Ground state of 9 particles with the Coulomb repulsion 1/r on a ring torus

9 identical classical particles lie on the torus (ρ − 1.5)² + z² = 1 (ρ is the distance from the z axis). Each of the 36 pairs adds v = 1/r, with r the straight-line distance. Enclose the lowest energy E₀ over all configurations.

Bounds are rounded outwards (lower ones down, upper ones up). Gaps come from the printed bounds, and shares of the gap are rounded so that they add up.

The tangent in r² at r = 3.75 gives v ≥ 0.4 − 0.0094815r² (rounded outwards). All points lie in a ball of squared radius 6.25, so Σ_pairs r² ≤ 506.25, and E₀ ≥ 9.59. A regular 9-gon at ρ = 2.5 has the distances 1.71, 3.214, 4.33, 4.924. Unrounded, they give v = 0.585, 0.311, 0.231, 0.203, so E₀ ≤ 11.970.

The best of 600 numerical descents (point group C2), with its particles grouped by place on the meridian, and with distances and energies from the unrounded positions:
particles | ρ | z | azimuths φ (°) | nearest r | Σv within
4 | 2.22 to 2.36 | 0.51 to 0.69 | 0 126 201 282 | 1.89 to 1.96 | 1.7251
1 | 2.5 | 0 | 82 | 1.921 | 0
4 | 2.22 to 2.36 | −0.69 to −0.51 | 37 164 242 322 | 1.89 to 1.96 | 1.7251
Pairs between rows add 1.2834 (1 with 2), 5.7398 (1 with 3), 1.2834 (2 with 3). The total, verified and rounded up, gives E₀ ≤ 11.757.

Let K(x, x′) = Σ_m K_m(s, s′) cos m(φ − φ′), s being the place on the meridian. If each K_m is a positive semidefinite form in a few functions of s, then Σ_ij K, with i = j included, is a sum of squares. Subtracting it and sharing the one-body terms among the pairs gives E₀ ≥ 36 min [v − 2K(x, x′) + W(x) + W(x′)] with W = −K(x, x)/8. With functions adapted to the trial configuration above, a semidefinite program picks K at sampled positions, and the minimum is then bounded rigorously on small cells that cover all positions. Its dual, the relaxed optimum, is a pair distribution that no configuration need have. The table gives its (uncertified) particle count and mean z in zones cut midway between the rows above, omitting zones with under 0.01 and merging neighbours whose means nearly coincide. Gaps are relative to 9a|v′(a)| = 4.69, with a = 1.92 the median nearest distance.
functions for m = 0, 1, … | relaxed optimum | lower bound | gap | seconds
3 1 1 | 0.01 at 0.51, 8.98 at 0.01, 0.01 at −0.57 | 10.74 | 22% | 6.6
4 2 1 1 | 9 at ≈0 | 11.356 | 8.6% | 6.2
6 3 3 2 1 1 | 4.46 at 0.57, 0.06 at 0.03, 4.48 at −0.57 | 11.721 | 0.77% | 7.1
8 5 5 4 3 2 1 1 | 4.5 at 0.59, 4.5 at −0.59 | 11.728 | 0.62% | 8.9
10 9 7 6 5 4 4 3 2 1 1 | 4.5 at 0.59, 4.5 at −0.59 | 11.731 | 0.55% | 10

A harmonic costs nothing on a thin ring where its own sum vanishes. On the trial's first row of 4, the unrounded angles give Σ_ij cos m(φ − φ′) = 0.39, 0.74, 0.91, 6.12, 10.89, 0.92, 0.03, 0.13, 13.82, 2.42 for m = 1 to 10. Of the best kernel's gap of 0.026 (with shares from unrounded values), 35% is the trial's Σ_ij K, led by m = 2 (13%), m = 3 (10%) and m = 1 (7%). Passing from sampled positions to whole cells loses 4%, and the rest is pairs above the minimum.

In all, 11.731 ≤ E₀ ≤ 11.757, a gap of 0.55% against the tangent's 46%.